Tsirelson's bound for a Bell operator with 5 + 5 observables

Hermitian operators Aᵢ on one system and Bⱼ on another all square to 1. Let E₀ be the least mean of H over all such operators and all states. Does the bound for numbers ±1 still hold?
  (a) H = A₁(2B₁ + B₂ + 3B₄ + 2B₅) + A₂(2B₁ − 3B₄) + A₃(3B₂ + 2B₄ − B₅) + A₄(B₃ + 2B₄) + A₅(3B₃ + 3B₅)
  (b) H = A₁(2B₁ + 3B₂ + 3B₄ + 3B₅) + A₂(2B₁ − 3B₄) + A₃(3B₂ − 2B₄ + B₅) + A₄(2B₃ + 3B₄) + A₅(2B₃ + 3B₅)
  (c) H = A₁(3B₁ + 3B₂ + B₄ + 3B₅) + A₂(B₁ − 2B₄) + A₃(B₂ − 2B₄ − 2B₅) + A₄(B₃ + 3B₄) + A₅(B₃ − B₅)

Bounds are rounded outwards (lower ones down, upper ones up). Percentages come from the rounded numbers as printed.

(a) Write H = Σ AᵢCᵢ. With numbers ±1, the best A's give −Σ|Cᵢ|, and B₁ = 1 loses nothing. The signs of the B's give Σ|Cᵢ| = 22 for +++++, 14 for ++++−, 14 for +++−+, 10 for +++−−, 14 for ++−++, 18 for ++−+−, 10 for ++−−+, 18 for ++−−−, 18 for +−+++, 6 for +−++−, 18 for +−+−+, 14 for +−+−−, 10 for +−−++, 10 for +−−+−, 14 for +−−−+, 22 for +−−−−. So classically H ≥ −22.

For operators, with braces for anticommutators,
  C₁² = 18 + 2{B₁, B₂} + 6{B₁, B₄} + 4{B₁, B₅} + 3{B₂, B₄} + 2{B₂, B₅} + 6{B₄, B₅}
  C₂² = 13 − 6{B₁, B₄}
  C₃² = 14 + 6{B₂, B₄} − 3{B₂, B₅} − 2{B₄, B₅}
  C₄² = 5 + 2{B₃, B₄}
  C₅² = 18 + 9{B₃, B₅}
Weights are chosen roughly in proportion to 1/√⟨Cᵢ²⟩ at a numerical minimum of ⟨H⟩. The anticommutators cancel or fit into squares: W = 2C₁² + 4C₂² + 3C₃² + 4C₄² + 2C₅² = 186 + 4{B₁, B₂} − 12{B₁, B₄} + 8{B₁, B₅} + 24{B₂, B₄} − 5{B₂, B₅} + 8{B₃, B₄} + 18{B₃, B₅} + 6{B₄, B₅} = 298 − [(1/23)(23B₃ − 8B₄ − 18B₅)² + (1/9)(9B₁ − 4B₂ + 12B₄ − 8B₅)² + (1/1476)(164B₂ − 168B₄ + 13B₅)² + (18/4715)(5B₄ − 6B₅)² + (11/20)B₅²] ≤ 298. As ⟨AᵢCᵢ⟩² ≤ ⟨Cᵢ²⟩, Cauchy–Schwarz gives ⟨H⟩² ≤ (1/2 + 1/4 + 1/3 + 1/4 + 1/2)·298 = 1639/3, and E₀ ≥ −23.3738.

In a singlet, spin components along unit vectors a and b have the mean product −a·b, so an Aᵢ along Cᵢ gives minus its length. With Pauli matrices Z and X, take B₁ = Z, B₂ = X, B₃ = (3/5)Z + (4/5)X, B₄ = X, B₅ = (4/5)Z + (3/5)X. Then
  C₁ = (18/5)Z + (26/5)X, of length 2√10
  C₂ = 2Z − 3X, of length √13
  C₃ = −(4/5)Z + (22/5)X, of length 2√5
  C₄ = (3/5)Z + (14/5)X, of length √205/5
  C₅ = (21/5)Z + (21/5)X, of length 21√2/5
and ⟨H⟩ ≤ −23.2055, which breaks the classical bound.

Hence −23.3738 ≤ E₀ ≤ −23.2055, a gap of 14% of the trial state's violation of the classical bound (23.2055 − 22 = 1.2055).

(b) The signs of the B's give Σ|Cᵢ| = 24 for +++++, 12 for ++++−, 22 for +++−+, 12 for +++−−, 16 for ++−++, 12 for ++−+−, 22 for ++−−+, 20 for ++−−−, 20 for +−+++, 14 for +−++−, 12 for +−+−+, 16 for +−+−−, 12 for +−−++, 14 for +−−+−, 12 for +−−−+, 24 for +−−−−. So classically H ≥ −24.

For operators,
  C₁² = 31 + 6{B₁, B₂} + 6{B₁, B₄} + 6{B₁, B₅} + 9{B₂, B₄} + 9{B₂, B₅} + 9{B₄, B₅}
  C₂² = 13 − 6{B₁, B₄}
  C₃² = 14 − 6{B₂, B₄} + 3{B₂, B₅} − 2{B₄, B₅}
  C₄² = 13 + 6{B₃, B₄}
  C₅² = 13 + 6{B₃, B₅}
Then W = C₁² + 2C₂² + 2C₃² + 2C₄² + 2C₅² = 137 + 6{B₁, B₂} − 6{B₁, B₄} + 6{B₁, B₅} − 3{B₂, B₄} + 15{B₂, B₅} + 12{B₃, B₄} + 12{B₃, B₅} + 5{B₄, B₅} = 234 − [(2/11)(11B₃ − 6B₄ − 6B₅)² + (2/5)(5B₁ − 3B₂ + 3B₄ − 3B₅)² + (1/385)(77B₂ + 33B₄ − 93B₅)² + (2/77)(B₄ + B₅)² + (4/11)B₅²] ≤ 234. So ⟨H⟩² ≤ (1 + 1/2 + 1/2 + 1/2 + 1/2)·234 = 702, and E₀ ≥ −3√78 ≥ −26.4953.

Take B₁ = Z, B₂ = (4/5)Z + (3/5)X, B₃ = X, B₄ = −(3/5)Z + (4/5)X, B₅ = (3/5)Z + (4/5)X. Then
  C₁ = (22/5)Z + (33/5)X, of length 11√13/5
  C₂ = (19/5)Z − (12/5)X, of length √505/5
  C₃ = (21/5)Z + X, of length √466/5
  C₄ = −(9/5)Z + (22/5)X, of length √565/5
  C₅ = (9/5)Z + (22/5)X, of length √565/5
and ⟨H⟩ ≤ −26.2519, which breaks the classical bound.

Hence −26.4953 ≤ E₀ ≤ −26.2519, a gap of 11% of the trial state's violation of the classical bound (26.2519 − 24 = 2.2519).

(c) The signs of the B's give Σ|Cᵢ| = 18 for +++++, 12 for ++++−, 14 for +++−+, 14 for +++−−, 18 for ++−++, 8 for ++−+−, 18 for ++−−+, 14 for ++−−−, 14 for +−+++, 10 for +−++−, 8 for +−+−+, 14 for +−+−−, 14 for +−−++, 6 for +−−+−, 12 for +−−−+, 14 for +−−−−. So classically H ≥ −18.

For operators,
  C₁² = 28 + 9{B₁, B₂} + 3{B₁, B₄} + 9{B₁, B₅} + 3{B₂, B₄} + 9{B₂, B₅} + 3{B₄, B₅}
  C₂² = 5 − 2{B₁, B₄}
  C₃² = 9 − 2{B₂, B₄} − 2{B₂, B₅} + 4{B₄, B₅}
  C₄² = 10 + 3{B₃, B₄}
  C₅² = 2 − {B₃, B₅}
Then W = C₁² + 4C₂² + 3C₃² + 2C₄² + 5C₅² = 105 + 9{B₁, B₂} − 5{B₁, B₄} + 9{B₁, B₅} − 3{B₂, B₄} + 3{B₂, B₅} + 6{B₃, B₄} − 5{B₃, B₅} + 15{B₄, B₅} = 171 − [(1/6)(6B₃ − 6B₄ + 5B₅)² + (3/4)(−3B₁ + 4B₂ + B₄ − B₅)² + (1/100)(29B₁ + 25B₄ − 37B₅)² + (1/525)(21B₁ − 13B₅)² + (1/14)B₅²] ≤ 171. So ⟨H⟩² ≤ (1 + 1/4 + 1/3 + 1/2 + 1/5)·171 = 7809/20, and E₀ ≥ −19.7599.

Take B₁ = Z, B₂ = Z, B₃ = −(4/5)Z − (3/5)X, B₄ = −X, B₅ = (4/5)Z − (3/5)X. Then
  C₁ = (42/5)Z − (14/5)X, of length 14√10/5
  C₂ = Z + 2X, of length √5
  C₃ = −(3/5)Z + (16/5)X, of length √265/5
  C₄ = −(4/5)Z − (18/5)X, of length 2√85/5
  C₅ = −(8/5)Z, of length 8/5
and ⟨H⟩ ≤ −19.6340, which breaks the classical bound.

Hence −19.7599 ≤ E₀ ≤ −19.6340, a gap of 7.7% of the trial state's violation of the classical bound (19.634 − 18 = 1.634).